Barta's bound for the XY model on a 16-site fragment of the triangular lattice

For 16 spins 1/2, H = Σ (−SᵢˣSⱼˣ − SᵢʸSⱼʸ) over 25 bonds: 1–4, 2–3, 2–6, 2–7, 3–7, 4–5, 4–8, 5–6, 5–8, 5–9, 6–7, 6–9, 8–9, 8–10, 8–11, 9–11, 9–12, 10–11, 10–14, 11–12, 12–13, 12–15, 13–15, 13–16, 15–16. Bound the lowest energy E with total Sᶻ = 0, and the step from E to the lowest energy with Sᶻ = 1.

Bounds are rounded outwards (lower ones down, upper ones up) unless marked “about”, and the stars' minima are rounded down. Errors and the step's range come from the printed bounds.

Every exchange element is −1/2, though the graph has odd loops, so E ≥ min Hψ/ψ for any ψ > 0 on the 12,870 configurations with 8 spins down. If a counts antiparallel bonds, ψ = 1 has Hψ/ψ = −0.5a. As a is at most 19 and averages 25×2×8×8/(16×15) = 40/3, −9.5 ≤ E ≤ −6.666.

Take ψ = tᵃ with t = 1.12. Exchanging an antiparallel bond's spins adds −½t^(the change in a) to the diagonal energy. The worst configuration at each a:
a | configurations | down spins of the worst | Hψ/ψ
19 | 16 | {3,4,6,8,11,13,14,15} | −½(2 + 9t⁻¹ + 3t⁻² + 4t⁻³ + t⁻⁴) ≥ −7.955
18 | 168 | {1,3,6,8,9,10,13,15} | −½(3 + 14t⁻¹ + t⁻²) ≥ −8.149
17 | 640 | {1,3,5,6,8,10,13,15} | −½(5t + 2 + 8t⁻¹ + 2t⁻²) ≥ −8.169
16 | 1386 | {2,4,7,8,11,12,13,14} | −½(8t + 3 + 3t⁻¹ + 2t⁻²) ≥ −8.117
15 | 2068 | {2,4,5,7,8,10,13,15} | −½(t⁴ + 2t³ + t² + 3t + 2 + 6t⁻¹) ≥ −8.178
14 | 2266 | {1,3,5,6,9,12,13,14} | −½(t⁴ + 2t³ + 2t² + 5t + 2 + 2t⁻¹) ≥ −8.139
13 | 2016 | {1,2,5,6,9,12,13,14} | −½(t⁴ + 3t³ + 2t² + 4t + 3) ≥ −7.889
12 | 1674 | {3,4,5,8,10,13,14,15} | −½(2t⁴ + 3t³ + t² + 4t + 2t⁻¹) ≥ −7.441
11 | 1208 | {1,2,6,7,9,11,12,13} | −½(2t⁴ + 4t³ + t² + 3t + 1) ≥ −7.191
10 | 620 | {3,4,5,8,9,11,12,13} | −½(t⁵ + 2t⁴ + 2t³ + t² + 3t + 1) ≥ −6.667
9 | 416 | {2,6,7,9,10,11,12,14} | −½(t⁴ + 4t³ + 2t² + 2t) ≥ −5.972
8 | 256 | {1,2,3,4,7,8,10,11} | −½(2t⁴ + 5t³ + t²) ≥ −5.714
7 | 100 | {1,4,5,8,9,11,12,13} | −½(t⁵ + 2t⁴ + 2t³ + t + 1) ≥ −4.920
6 | 18 | {1,4,5,6,8,9,11,12} | −½(t⁴ + 5t³) ≥ −4.300
5 | 16 | {2…9} | −½(t⁵ + t⁴ + 2t³ + t²) ≥ −3.701
4 | 2 | {1,4,5,8,9,10,11,14} | −½(2t⁴ + 2t³) ≥ −2.979
So E ≥ −8.178. Raising t worsens the row a = 15, and lowering it a = 17. Numerically, those values of a hold 20% and 20% of the true state's weight.

For comparison, a star of d bonds with Sᶻ = m has its lowest level at −Δ/4 − ½√((d+1)²/4 + (Δ² − 1)m²) if |m| ≤ (d − 1)/2, where Δ = 0 is the zz coupling. Its polarized states, at Δd/4, lie higher. H is half the sum of the stars of 1, 2, 3, 4 and 5 bonds around every site, with the minima −2/4, −½√(1.5² − 1×0.5²), −4/4, −½√(2.5² − 1×0.5²) and −6/4, so E ≥ ½(−2×0.5 − 2×0.708 − 6×1 − 4×1.225 − 2×1.5) = −8.158.

The eigenvector certifies −7.36804 ≤ E ≤ −7.36803. Barta's and Rayleigh's bounds, each optimized, with parameters counted after symmetry and errors relative to that upper end:
  tᵃ (1 parameter): −8.171 (11%) and −7.167 (2.7%)
  a factor per bond (11 parameters, 0.1 s): −7.889 (7.1%) and −7.270 (1.3%)
  + pairs at distance 2 (24 parameters, 0.5 s): −7.542 (2.4%) and −7.3611 (0.094%)
  + all pairs (42 parameters, 2 s): −7.442 (1.0%) and −7.36759 (0.0060%)
Rayleigh's best t is about 1.229, and at its unrounded value Barta's bound is about −9.4.

With 7 spins down, such functions give [−7.343, −7.26064]. So by them alone the step lies between −7.343 + 7.36759 = 0.02459 and −7.26064 + 7.442 = 0.18136. That sector's eigenvector certifies [−7.26139, −7.26138], and the two eigenvectors narrow the difference to [0.10664, 0.10666].